Ising model on the maple-leaf lattice, with J₁, J₁′, J₁″, J₂′ and J₂″

The infinite maple-leaf lattice consists of the integer points (x, y) with x + 3y not divisible by 7, with metric R² = x² + xy + y². Each site has a spin σ = ±1, and H = Σ J σᵢσⱼ, counting each pair once, with couplings labelled by symmetry class.

class | R² | example | pairs per site
1 | 1 | (1,0) to (2,0) | 1
1′ | 1 | (1,0) to (0,1) | 1
1″ | 1 | (0,1) to (1,1) | 1/2
2′ | 3 | (2,0) to (0,1) | 1
2″ | 3 | (1,0) to (0,2) | 1/2

Bound the ground-state energy per site, E₀, for (J₁, J₁′, J₁″, J₂′, J₂″) = (4, 1, 2, 3, 3), (3, 1, −3, 1, 1), (4, 1, 4, −2, −2), (5, −1, −1, −1, 1) and (3, 1, 1, 1, −1).

With spatial averages C = ⟨σᵢσⱼ⟩, the energy per site is E = J₁C₁ + J₁′C₁′ + (1/2)J₁″C₁″ + J₂′C₂′ + (1/2)J₂″C₂″. An inequality that holds in every state of a small cluster can be averaged over all the cluster's symmetry images. That makes it a linear constraint on these moments in any configuration, periodic or not. Below, a, b, c, … are the values on a cluster's sites, in order, and brackets give the classes of their pairs. Each step adds a constraint that the last optimum violates, and minimizes E again. The steps were picked from a wider search, with the final certificate known.

For (4, 1, 2, 3, 3), E = 4C₁ + C₁′ + C₁″ + 3C₂′ + (3/2)C₂″. Term by term, E ≥ −21/2 at the moments (C₁, C₁′, C₁″, C₂′, C₂″) = (−1, −1, −1, −1, −1).
On the triangle a (2,0), b (0,1), c (1,1) [ac in class 1; bc in 1″; ab in 2′], ⟨(a+b+c)²⟩ = 3 + 2C₁ + 2C₁″ + 2C₂′ ≥ 1, as the sum is odd, so L₁ = 1 + C₁ + C₁″ + C₂′ ≥ 0. It was −2 at the last optimum; now linear programming gives E ≥ −17/2 at (−1, −1, 1, −1, −1).
On the triangle a (1,0), b (0,1), c (0,2) [bc in 1; ab in 1′; ac in 2″], (a+b+c)² ≥ 1 gives L₂ = 1 + C₁ + C₁′ + C₂″ ≥ 0. It was −2; now E ≥ −13/2 at (−1, 1, 1, −1, −1).
On (1,0), (0,1), (1,1) [ac in 1; ab in 1′; bc in 1″], (a−b+c)² ≥ 1 gives L₃ = 1 + C₁ − C₁′ − C₁″ ≥ 0. It was −2; now E ≥ −11/2 at (−1, −1, 1, −1, 1).
On (1,0), (2,0), (0,1) [ab in 1; ac in 1′; bc in 2′], (a+b+c)² ≥ 1 gives L₄ = 1 + C₁ + C₁′ + C₂′ ≥ 0. It was −2; now E ≥ −31/6 at (−1/3, 1/3, 1/3, −1, −1).
The certificate is E + 31/6 = (5/3)L₁ + (3/2)L₂ + (2/3)L₃ + (1/6)L₄ + (7/6)(1 + C₂′), in which no term is negative. From above, a search of periodic cells suggests σ = −1 only where x − 4y ≡ 1, 2, 3, 4, 6, 8, 11, 12, 16 mod 21 (18-site cell). Per cell 12 of 18, 6 of 18, 3 of 9, 18 of 18 and 9 of 9 pairs are antiparallel, which matches the optimum, so E₀ = −31/6.
Relative to the ordering energy (a uniformly random configuration’s energy minus this one’s), 31/6, the gap went 103%, 65%, 26%, 6.5%, 0, and dropping one constraint reopens it to 65% (L₁), 6.5% (L₂), 26% (L₃) or 6.5% (L₄). For general couplings the multipliers are (J₁ − J₁′ + J₁″)/3 on L₁, J₂″/2 on L₂, (2J₁ − 2J₁′ − J₁″)/6 on L₃, (2J₁ + 4J₁′ − J₁″ − 3J₂″)/6 on L₄ and (6J₂′ + 3J₂″ − 4J₁ − 2J₁′ − J₁″)/6 on (1 + C₂′). Varying J₂″ alone, the proof holds for 2/3 ≤ J₂″ ≤ 10/3.

For (3, 1, −3, 1, 1), E = 3C₁ + C₁′ − (3/2)C₁″ + C₂′ + (1/2)C₂″. With L₁ to L₄, E ≥ −4 at (−1, −1, 1, 1, 1).
On (1,0), (2,0), (1,1) [all pairs in class 1], (a+b+c)² ≥ 1 gives L₅ = 1 + 3C₁ ≥ 0. It was −2; now E ≥ −10/3 at (−1/3, −1/3, 1, −1/3, −1/3).
The certificate is E + 10/3 = (1/2)L₂ + (1/2)L₃ + L₄ + (1/3)L₅ + (1 − C₁″). Take σ = −1 only where 2x − y ≡ 1, 3, 4, 9, 12, 13 mod 14 (12-site cell). Per cell 8 of 12, 8 of 12, 0 of 6, 8 of 12 and 4 of 6 pairs are antiparallel, which matches the optimum, so E₀ = −10/3.
Relative to the ordering energy, 10/3, the gap went 20%, 0, and dropping one constraint reopens it to 10% (L₂), 10% (L₃), 30% (L₄) or 20% (L₅). The simpler choice of σ = −1 only where 2x − y ≡ 1, 6 mod 7 (6-site cell) has moments (−1/3, −1/3, 1, −1/3, 1), so the certificate's nonzero term is L₂ = 4/3, and it lies (1/2)·(4/3) = 2/3 above the lower bound.

For (4, 1, 4, −2, −2), E = 4C₁ + C₁′ + 2C₁″ − 2C₂′ − C₂″. With L₁ to L₅, E ≥ −22/3 at (−1/3, −1, −1, 1, 1).
On the sites of L₁, (b+c−a)² ≥ 1 gives L₆ = 1 − C₁ + C₁″ − C₂′ ≥ 0. It was −2/3; now E ≥ −6 at (−1/3, −1, −1, 1/3, 1).
On the sites of L₂, (a+b−c)² ≥ 1 gives L₇ = 1 − C₁ + C₁′ − C₂″ ≥ 0. It was −2/3; now E ≥ −16/3 at (−1/3, −1, −1, 1/3, 1/3).
The certificate is E + 16/3 = (7/3)L₅ + 2L₆ + L₇. Take σ = −1 only where x − y ≡ 0 mod 3 (18-site cell). Per cell 12 of 18, 12 of 18, 6 of 9, 0 of 18 and 0 of 9 pairs are antiparallel, and the moments are (−1/3, −1/3, −1/3, 1, 1), so E₀ = −16/3.
Relative to the ordering energy, 16/3, the gap went 38%, 13%, 0, and dropping one constraint reopens it to 88% (L₅), 25% (L₆) or 13% (L₇). The simpler choice of σ = −1 only where 2x − y ≡ 1, 4, 5, 9, 10, 13 mod 14 (12-site cell) has moments (−1/3, −1/3, −1/3, 1, −1/3), so the certificate's nonzero term is L₇ = 4/3, and it lies 4/3 above the lower bound.

For (5, −1, −1, −1, 1), E = 5C₁ − C₁′ − (1/2)C₁″ − C₂′ + (1/2)C₂″. With L₁ to L₇, E ≥ −4 at (−1/3, 1, −1/3, 1, −1).
On the sites of L₄, (a+b−c)² ≥ 1 gives L₈ = 1 + C₁ − C₁′ − C₂′ ≥ 0. It was −4/3; now E ≥ −3 at (−1/3, 1/3, 1/3, 1/3, −1).
On a (0,−2), b (1,−2), c (2,−2), d (−1,−1), e (0,−1), f (1,−1), g (2,−1), k (−2,0), l (−1,0), m (1,0), o (2,0), p (−2,1), r (−1,1), s (0,1), t (1,1), u (−2,2), v (−1,2), w (0,2), add these lines, whose means follow the arrows:
  6(ab + be + cg + dk + dl + fg + mt + ot + pr + pu + sv + vw) + 5(ae + cf + kl + mo + ru + sw) → 102C₁
  −2(ad + bc + go + kp + tw + uv) − 3(ef + el + fm + lr + ms + rs) → −30C₁′
  −6(bf + de + gm + lp + rv + st) → −36C₁″
  −4(bd + bg + dp + gt + pv + tv) − 6(af + cm + ek + lu + os + rw) → −60C₂′
  5(al + ce + fo + kr + mw + su) → 30C₂″
Over 2¹⁸ states the least sum is −90, so L₉ = 15 + 17C₁ − 5C₁′ − 6C₁″ − 10C₂′ + 5C₂″ ≥ 0. It was −8/3; now E ≥ −95/33 at (−1/3, 19/33, 1/11, 1/11, −1).
On the sites of L₂, (a−b+c)² ≥ 1 gives L₁₀ = 1 − C₁ − C₁′ + C₂″ ≥ 0. It was −8/33; now E ≥ −17/6 at (−1/3, 1/2, 1/6, 1/6, −5/6).
The certificate is E + 17/6 = (1/8)L₃ + (29/24)L₅ + (3/8)L₈ + (1/16)L₉ + (3/16)L₁₀. Take σ = −1 only where 8x + 3y ≡ 1, 2, 3, 4, 5, 8, 11, 12, 13, 18, 19, 22, 34, 37, 38, 43, 44, 45, 48, 51, 52, 53, 54, 55 mod 56 (48-site cell). Per cell 32 of 48, 12 of 48, 10 of 24, 20 of 48 and 22 of 24 pairs are antiparallel, which matches the optimum, so E₀ = −17/6.
Relative to the ordering energy, 17/6, the gap went 41%, 5.9%, 1.6%, 0, and dropping one constraint reopens it to 5.9% (L₃), 69% (L₅), 12% (L₈), 5.9% (L₉) or 1.6% (L₁₀). As C₂″ = −5/6 − (3/8)L₃ + (5/24)L₅ − (5/8)L₈ + (1/16)L₉ + (11/16)L₁₀, any configuration within ε of E₀ has −5/6 − 3ε ≤ C₂″ ≤ −5/6 + (11/3)ε.

For (3, 1, 1, 1, −1), E = 3C₁ + C₁′ + (1/2)C₁″ + C₂′ − (1/2)C₂″. With L₁ to L₁₀, E ≥ −7/3 at (−1/3, −1, −1, 1/3, 1/3).
On the sites of L₃, (a+b+c)² ≥ 1 gives L₁₁ = 1 + C₁ + C₁′ + C₁″ ≥ 0. It was −4/3, but (−1/3, −1/3, −1/3, −1/3, 1) still reaches −7/3.
On the sites of L₉, add:
  6(ab + be + cg + dk + dl + fg + mt + ot + pr + pu + sv + vw) + 5(ae + cf + kl + mo + ru + sw) → 102C₁
  3(ef + el + fm + lr + ms + rs) + 2(ad + bc + go + kp + tw + uv) → 30C₁′
  6(bf + de + gm + lp + rv + st) → 36C₁″
  6(af + cm + ek + lu + os + rw) + 4(bd + bg + dp + gt + pv + tv) → 60C₂′
  −5(al + ce + fo + kr + mw + su) → −30C₂″
Over 2¹⁸ states the least sum is −90, so L₁₂ = 15 + 17C₁ + 5C₁′ + 6C₁″ + 10C₂′ − 5C₂″ ≥ 0. It was −8/3; now E ≥ −13/6 at (−1/3, −1/2, −1/6, −1/6, 5/6).
The certificate is E + 13/6 = (3/8)L₄ + (13/24)L₅ + (3/16)L₇ + (1/8)L₁₁ + (1/16)L₁₂. Take σ = −1 only where 8x + 3y ≡ 1, 2, 4, 6, 8, 10, 11, 17, 18, 20, 22, 24, 26, 27, 31, 33, 37, 40, 41, 43, 44, 47, 51, 53 mod 56 (48-site cell). Per cell 32 of 48, 36 of 48, 14 of 24, 28 of 48 and 2 of 24 pairs are antiparallel, which matches the optimum, so E₀ = −13/6.
Relative to the ordering energy, 13/6, the gap went 7.7%, 7.7%, 0, and dropping one constraint reopens it to 17% (L₄), 39% (L₅), 2.1% (L₇), 7.7% (L₁₁) or 7.7% (L₁₂). For general couplings the multipliers are (10J₁′ − 5J₁″ + 6J₂′ + 5J₂″)/16 on L₄, (16J₁ + 6J₁′ − 11J₁″ − 22J₂′ − 5J₂″)/48 on L₅, (10J₁′ − 5J₁″ − 10J₂′ − 11J₂″)/32 on L₇, (6J₁′ + 5J₁″ − 6J₂′ + 3J₂″)/16 on L₁₁ and (J₁″ + 2J₂′ − 2J₁′ − J₂″)/32 on L₁₂. Varying J₂′ alone, the proof holds for 0 ≤ J₂′ ≤ 4/3. Below 0 the structure is beaten by σ = −1 only where x − y ≡ 0 mod 3 (18-site cell), with moments (−1/3, −1/3, −1/3, 1, 1). Above 4/3 it is beaten by σ = +1 only where 2x − y ≡ 1, 2, 6, 8, 12, 13, 16, 19 mod 21 (18-site cell), with moments (−1/3, −1/3, 1/9, −1/3, 1).

The searches whose results were kept took 0.9 s.